Local energies of the XXZ chain with second-neighbour Ising bonds

Each site n ∈ ℤ has a spin ½, with Pauli matrices Xₙ, Yₙ, Zₙ, and

H = Σₙ [XₙXₙ₊₁ + YₙYₙ₊₁ + 0.5 ZₙZₙ₊₁ − ZₙZₙ₊₂].

Bound the ground-state energy per site, e, by Barta's inequality with Jastrow functions.

Bounds are rounded outwards (lower ones down, upper ones and ⟨H⟩ up). Gaps come from the printed bounds.

Turning sites 1, 3, … by π about z leaves no positive off-diagonal element. The ground state is then nonnegative, so for any ψ > 0, e is an average of the local energy Hψ/ψ per site over configurations, and at least its minimum.

For ψ = 1 the local energy is −0.5 on the repeated pattern ↑, −3.5 on ↑↓, −7/6 on ↑↑↓ and −1 on ↑↑↑↓, and a search of all patterns finds nothing lower than −3.5.

For ψ = Πₙ u^((1/2) ZₙZₙ₊₁), lowering Zₙ and raising Zₙ₊₁ multiplies ψ by u^(−Zₙ₋₁ + Zₙ₊₂) (with the values before the move).

pattern | local energy | at u = 3/5
↑ | −0.5 | −0.5000
↑↓ | −1.5 − 2u² | −2.2200
↑↑↓ | −7/6 | −1.1667
↑↑↑↓ | −1 | −1.0000
↑↑↓↓ | 1 − u⁻² | −1.7778

Each piece of the local energy depends on at most four consecutive spins, so a configuration is a path through overlapping words, and the lowest is a cycle. The table shows a few, including the lowest from a search of them all, the pattern ↑↓, so e ≥ −2.22. In units of 1/450, the pieces that depend on a word's last spin and on none later add up to −225 on ↑↑↑↑, 225 on ↑↑↑↓, −1575 on ↑↑↓↑, −1825 on ↑↑↓↓, −225 on ↑↓↑↑, −999 on ↑↓↑↓, 225 on ↑↓↓↑, −225 on ↑↓↓↓, −225 on ↓↑↑↑, 225 on ↓↑↑↓, −999 on ↓↑↓↑, −225 on ↓↑↓↓, −1825 on ↓↓↑↑, −1575 on ↓↓↑↓, 225 on ↓↓↓↑, −225 on ↓↓↓↓. With V equal to 0 on ↑↑↑, −826 on ↑↑↓, 0 on ↑↓↑, 0 on ↑↓↓, 0 on ↓↑↑, 0 on ↓↑↓, −826 on ↓↓↑, 0 on ↓↓↓, adding V(word without its first spin) − V(word without its last) brings each to −999 or more.

For ψ = Πₙ u^((1/2) ZₙZₙ₊₁) v^((1/2) ZₙZₙ₊₂) w^((1/2) ZₙZₙ₊₃), lowering Zₙ and raising Zₙ₊₁ multiplies ψ by u^(−Zₙ₋₁ + Zₙ₊₂) v^(−Zₙ₋₂ + Zₙ₋₁ − Zₙ₊₂ + Zₙ₊₃) w^(−Zₙ₋₃ + Zₙ₋₂ − Zₙ₊₃ + Zₙ₊₄).

pattern | local energy | at u = 9/19, v = 19/21, w = 12/13
↑ | −0.5 | −0.5000
↑↓ | −1.5 − 2u²v⁻⁴w⁴ | −1.9862
↑↑↓ | 1/6 − (4/3)v²w⁻⁴ | −1.3367
↑↑↑↓ | −w² | −0.8521
↑↑↓↓ | 1 − u⁻²v⁴ | −1.9865
↑↑↓↓↑↓ | −0.5 − (1/3)(u⁻²v⁴w⁻⁴ + u²w⁻⁴) | −1.9742
↑↑↑↑↓↓↓↓ | 0.25 − 0.5u⁻² | −1.9784

With words of eight spins, the search finds no cycle below the pattern ↑↑↓↓, so e ≥ −1.9865.

A matrix-product state of bond dimension 32 gives e ≤ −1.891. Each row below optimizes one factor for every product of z components of its type and of even degree. The factors printed above were simplified, so a row of the same type can do better. A gap is the distance to −1.891 as a fraction of |e| ≈ 1.891.

products | factors | e ≥ | gap | some lowest patterns | ⟨H⟩ in ψ | time
pairs, distance ≤ 1 | 1 | −2.138 | 13% | ↑↓, ↑↑↓↓ | −1.637 | 0.01 s
pairs, distance ≤ 2 | 2 | −2.138 | 13% | ↑↓, ↑↑↓↓ | −1.309 | 0.01 s
pairs, distance ≤ 3 | 3 | −1.984 | 4.9% | ↑↓, ↑↑↓↓, ↑↑↓↓↑↓ | −1.713 | 0.02 s
pairs, distance ≤ 4 | 4 | −1.983 | 4.9% | ↑↓, ↑↑↑↓↓, ↑↑↓↓↓ | −1.655 | 0.03 s
pairs, distance ≤ 5 | 5 | −1.963 | 3.8% | ↑↓, ↑↑↓↑↓↓, ↑↑↓↓↑↓ | −1.728 | 0.06 s
pairs, distance ≤ 6 | 6 | −1.963 | 3.8% | ↑↓, ↑↑↑↑↓↓↓↓, ↑↑↓↑↓↑↓↓ | not computed | 0.1 s
degree ≤ 4, distance ≤ 5 | 15 | −1.932 | 2.2% | ↑↓, ↑↑↓↓, ↑↑↑↓↓↓ | −0.501 | 0.2 s
degree ≤ 4, distance ≤ 6 | 26 | −1.932 | 2.2% | ↑↓, ↑↑↓↓, ↑↑↑↓↓↓ | not computed | 0.8 s

So local energies and that state give −1.932 ≤ e ≤ −1.891. The lower bound comes from the optimized factors of the row “degree ≤ 4, distance ≤ 6”, by a separate certificate that is not printed. For comparison, locally translation-invariant density matrices on seven spins give e ≥ −1.932 (0.4 s).